Lowest level of a quantum-well structure with 200 meV barriers

In this cross-section the outer rectangles reach to infinity. The inner columns are 4, 6 and 5 nm wide, and the inner rows, from the top, 8, 5 and 8 nm high.

  1    2   [3]   4    5
  6   [7]  [8]  [9]  10
[11] [12] [13] [14]  15
 16  [17] [18] [19]  20
 21  [22]  23   24   25

Brackets mark the well material, with V = 0 and effective mass m = 0.2. Elsewhere V = 200 meV and m = 0.22. Bound the lowest level E of −∇·c∇ + V in the plane, where c = (38.1/m) meV·nm², and its binding energy below the continuum of the quantum wells. Then bound the probabilities of some well-occupied rectangles.

Bounds, including those on the binding energy and probabilities, are rounded outwards (lower ones down, upper ones up). Gaps, binding energies and the probabilities' ranges come from the printed bounds.

In meV and nm, c = 190.5 in the well and 173.2 outside. Motion along any one column or row costs at least that line's one-dimensional lowest level ε.

line | well widths | ε ≥
column 1, 6, 11, 16, 21 | 5 nm | 37.2
column 2, 7, 12, 17, 22 | unbounded | 0
column 3, 8, 13, 18, 23 | unbounded | 0
column 4, 9, 14, 19, 24 | 21 nm | 3.5
column 5, 10, 15, 20, 25 | no well | 200
row 1, 2, 3, 4, 5 | 6 nm | 28.7
row 6, 7, 8, 9, 10 | 15 nm | 6.4
row 11, 12, 13, 14, 15 | unbounded | 0
row 16, 17, 18, 19, 20 | 15 nm | 6.4
row 21, 22, 23, 24, 25 | 4 nm | 50.1

The outermost lines put the continuum's edge between 28.7310 and 28.7311. With ε as the potential along the other axis, and the smaller c throughout, the adiabatic bound is E ≥ 5.7 by columns and 6.2 by rows. Hard walls around a 15×21 nm rectangle give E ≤ 190.5×74π²/11025 ≤ 12.7, already a bound state.

Hersch's method gives each shared border its own number p, and adds p∫ψ² over that border to the energy on one side and −p∫ψ² on the other, which changes nothing in total. Each rectangle then separates into intervals with these Robin coefficients at their ends (c∂ψ/∂n + pψ = 0), and E is at least the lowest rectangle's level. The table gives each interval's two coefficients and its ground state, with rounded constants and coordinates measured within the rectangle, and adds up the exact levels, each rounded down.

rectangle | x ends: ground state | y ends: ground state | level ≥
1 | (open, −172.9): exp(0.998x) | (−56.3, open): exp(−0.325y) | 200 − 172.7 − 18.4 = 8.9
2 | (172.9, −133.5): sinh(0.770x + 1.0) | (−123.6, open): exp(−0.714y) | 200 − 102.8 − 88.3 = 8.9
3 | (133.5, 123.9): sin(0.360x + 0.47) | (−54.7, open): exp(−0.287y) | 24.7 − 15.8 = 8.9
4 | (−123.9, 53.4): cosh(0.716(5−x) + 0.46) | (−133, open): exp(−0.768y) | 200 − 88.8 − 102.2 = 9.0
5 | (−53.4, open): exp(−0.308x) | (−173.8, open): exp(−1.00y) | 200 − 16.5 − 174.5 = 9.0
6 | (open, −155): exp(0.895x) | (−95.1, 56.3): cosh(0.549(8−y) + 0.68) | 200 − 138.8 − 52.3 = 8.9
7 | (155, −23.8): sin(0.190x + 0.23) | (−12.8, 123.6): sin(0.105(8−y) + 0.16) | 6.8 + 2.1 = 8.9
8 | (23.8, 21.3): cos(0.188x − 0.59) | (−7.2, 54.7): sin(0.109(8−y) + 0.36) | 6.7 + 2.2 = 8.9
9 | (−21.3, 183.8): sin(0.159(5−x) + 0.16) | (−5.1, 133): sin(0.148(8−y) + 0.21) | 4.8 + 4.1 = 8.9
10 | (−183.8, open): exp(−1.06x) | (−5.2, 173.8): sin(0.153(8−y) + 0.15) | 200 − 195.1 + 4.0 = 8.9
11 | (open, −58.1): exp(0.305x) | (98.7, 95.1): cos(0.374y − 0.94) | −17.8 + 26.7 = 8.9
12 | (58.1, −18.8): sin(0.130x + 0.40) | (18.3, 12.8): cos(0.174y − 0.50) | 3.1 + 5.7 = 8.8
13 | (18.8, 18.4): cos(0.172x − 0.52) | (10.2, 7.2): cos(0.132y − 0.38) | 5.6 + 3.3 = 8.9
14 | (−18.4, 183.3): sin(0.178(5−x) + 0.18) | (10.2, 5.1): cos(0.124y − 0.41) | 6.0 + 2.9 = 8.9
15 | (−183.3, open): exp(−1.06x) | (10.5, 5.2): cos(0.131y − 0.43) | 200 − 194.1 + 2.9 = 8.8
16 | (open, −152.7): exp(0.882x) | (1.5, −98.7): cosh(0.570y + 0.015) | 200 − 134.7 − 56.3 = 9.0
17 | (152.7, −19): sin(0.219x + 0.27) | (70.4, −18.3): sinh(0.0276y + 0.075) | 9.1 − 0.2 = 8.9
18 | (19, 19.2): cos(0.174x − 0.52) | (173.2, −10.2): sin(0.130y + 0.14) | 5.7 + 3.2 = 8.9
19 | (−19.2, 182.9): sin(0.173(5−x) + 0.18) | (188.7, −10.2): sin(0.132y + 0.13) | 5.7 + 3.2 = 8.9
20 | (−182.9, open): exp(−1.06x) | (120.8, −10.5): sin(0.115y + 0.16) | 200 − 193.2 + 2.3 = 9.1
21 | (open, −181.8): exp(1.05x) | (open, −1.5): exp(0.00866y) | 200 − 190.9 − 0.1 = 9.0
22 | (181.8, 51.9): sin(0.429x + 0.42) | (open, −70.4): exp(0.370y) | 35.0 − 26.1 = 8.9
23 | (−51.9, −12.2): cosh(0.320(6−x) − 0.22) | (open, −173.2): exp(1.00y) | 200 − 17.8 − 173.3 = 8.9
24 | (12.2, 135.9): sin(0.291(5−x) + 0.35) | (open, −188.7): exp(1.09y) | 200 + 14.6 − 205.7 = 8.9
25 | (−135.9, open): exp(−0.785x) | (open, −120.8): exp(0.698y) | 200 − 106.7 − 84.3 = 9.0

Hence E ≥ 8.8, set by rectangles 12 and 15. Subdividing tightens this. Each row below uses the optimal p on its grid for the lower bound, and Rayleigh–Ritz with piecewise biquadratic functions for the upper one. Those end in exponential tails.

parts per inner side | per open side | numbers p | lower | upper | gap/binding | time
1 | 1 | 40 | 8.982 | 9.507 | 2.7% | 8 ms
2 | 2 | 180 | 9.078 | 9.188 | 0.56% | 30 ms
4 | 4 | 760 | 9.130 | 9.161 | 0.16% | 80 ms
8 | 8 | 3120 | 9.1489 | 9.1568 | 0.040% | 0.5 s
16 | 17 | 13284 | 9.1543 | 9.1564 | 0.011% | 2.7 s

It binds by 19.5746 to 19.5768 meV (the table divides by the first), where the adiabatic bound allows 22.6 and the certificate 20.0.

Add a potential ±v where the ground state has probability P. As a trial state it gives E(±v) ≤ E ± vP, so with E ≤ 9.1564, Hersch's lower bounds on E(+v) and E(−v) confine P.

place | v | E(+v) ≥ | E(−v) ≥ | proved range of P | best trial state
13 | 1 | 9.3893 | 8.9021 | 23.2% to 25.5% | 24.4%
8 | 0.5 | 9.2503 | 9.0439 | 18.7% to 22.5% | 20.6%
18 | 1 | 9.3030 | 8.9834 | 14.6% to 17.3% | 16.0%
14 | 1 | 9.2271 | 9.0677 | 7.0% to 8.9% | 8.0%
the barrier | 5 | 9.1758 | 9.1210 | 0.3% to 0.8% | 0.6%